Two bosons and an impurity in a one-dimensional trap

Two identical bosons A of mass 4 and an atom B of mass 3 move on a continuous line, each in a harmonic trap with ħ = ω = 1. Pairs repel by gδ(x − x′), with g(AA) = 2 and g(AB) = 5. E is the lowest level of odd parity of the internal motion, without the centre of mass's ½.

Bounds are rounded outwards (lower ones down, upper ones up). Gaps come from the printed numbers.

In mass-scaled coordinates this is a plane oscillator, where a pair of reduced mass μ makes a δ line of strength γ = g√μ: 2√2 = 2.8284 for AA and 5√(12/7) = 6.5465 for AB. Each ordering fills a wedge of angle φ, with cos²φ = 2 × (12/7)/4² = 3/14 (62.425°) for AAB and cos²φ = (12/7) × (12/7)/3² = 16/49 (55.150°) for ABA. Free levels are 2, 4, 4, 6, 6, 6, 8, 8, …, and hard cores on all three pairs give 1 + 180°/62.425° in AAB, so 2 ≤ E ≤ 3.884.

In the free state with (1, 0) quanta along and across AA, √π V = 2.8284 + 2 × 6.5465 × 3/14 ≈ 5.634, so first order estimates 2 + 5.634/√π = 5.179, beyond even the hard-core value.

Weinstein weakens each line by letting it act on only n Hermite modes. With G their free resolvent, each negative eigenvalue of 1/γ + G(ε) is a level lifted above ε. Take ε = 3.18 and the mode x exp(−x²/2), which leaves 1.68 for the motion across. On one line G = Γ(−0.59)/2Γ(−0.09) = 0.1555. Between lines whose directions differ by θ, √π G = Σⱼ C(2j, j) 4⁻ʲ cos²ʲ⁻¹θ (cos²θ − 2j sin²θ)/(2j + 2 − ε):
AA and AB, θ = 62.425°: √(3/14) × [−1/1.18 − (19/28)/0.82 − (369/1568)/2.82 − (405/6272)/4.82 − 0.0163/6.82 + …], so the whole series gives G = −0.4635
AB and the other AB, θ = 180° − 55.150°: −√(16/49) × [−1/1.18 − (25/49)/0.82 − (696/2401)/2.82 − (2080/16807)/4.82 − 0.0482/6.82 + …], so G = 0.5184.
On AA and the normalized sum of the AB modes (whose coupling to AA gains √2), 1/γ + G = [[0.3536 + 0.1555, −0.6555], [−0.6555, 0.1528 + 0.1555 + 0.5184]], with eigenvalues −0.0066 and 1.34. Of one free level under 3.18, none can stay, so E ≥ 3.18. At 3.23, [[0.553, −0.663], [−0.663, 0.873]] lifts zero of one, too few.

Rayleigh–Ritz with polynomials in each wedge's polar coordinates gives upper bounds. Gaps are relative to the shift from 2, about 1.25.
n | trial functions | lower | upper | gap | time
1 | 4 | 3.18 | 3.71 | 42% | 70 ms
2 | 12 | 3.249 | 3.264 | 1.2% | 80 ms
4 | 40 | 3.25419 | 3.25472 | 0.042% | 90 ms
8 | 84 | 3.254633 | 3.254702 | 0.0055% | 0.12 s
16 | 180 | 3.254691 | 3.254702 | 0.00088% | 0.18 s
32 | 288 | 3.2546997 | 3.2547016 | 0.00015% | 0.50 s
So 3.2546997 ≤ E ≤ 3.2547016. Eight modes give 2.348 without AA (whose trial ⟨V⟩ is 0.367) and 2.674 without AB (whose trial ⟨V⟩ is 0.099).

The same methods enclose the other low levels of this symmetry.
level | free | bounds (lower at n = 8) | all cores hard
second | 4 | [5.16492, 5.16520] | 3 + 180°/62.425° ≈ 5.883 in AAB
third | 4 | [5.922236, 5.922240] | 1 + 360°/62.425° ≈ 6.767 in AAB
fourth | 6 | [7.09257, 7.09320] | 1 + 360°/55.150° ≈ 7.528 in ABA
fifth | 6 | [7.150360, 7.150406] | 5 + 180°/62.425° ≈ 7.883 in AAB
sixth | 6 | [7.859741, 7.859762] | 3 + 360°/62.425° ≈ 8.767 in AAB

Scaling all couplings:
g(AA), g(AB) | lower at n = 16 | upper
0.2, 0.5 | 2.2758377 | 2.2758380
1, 2.5 | 2.9067736 | 2.9067793
4, 10 | 3.527700 | 3.527714
20, 50 | 3.806766 | 3.806779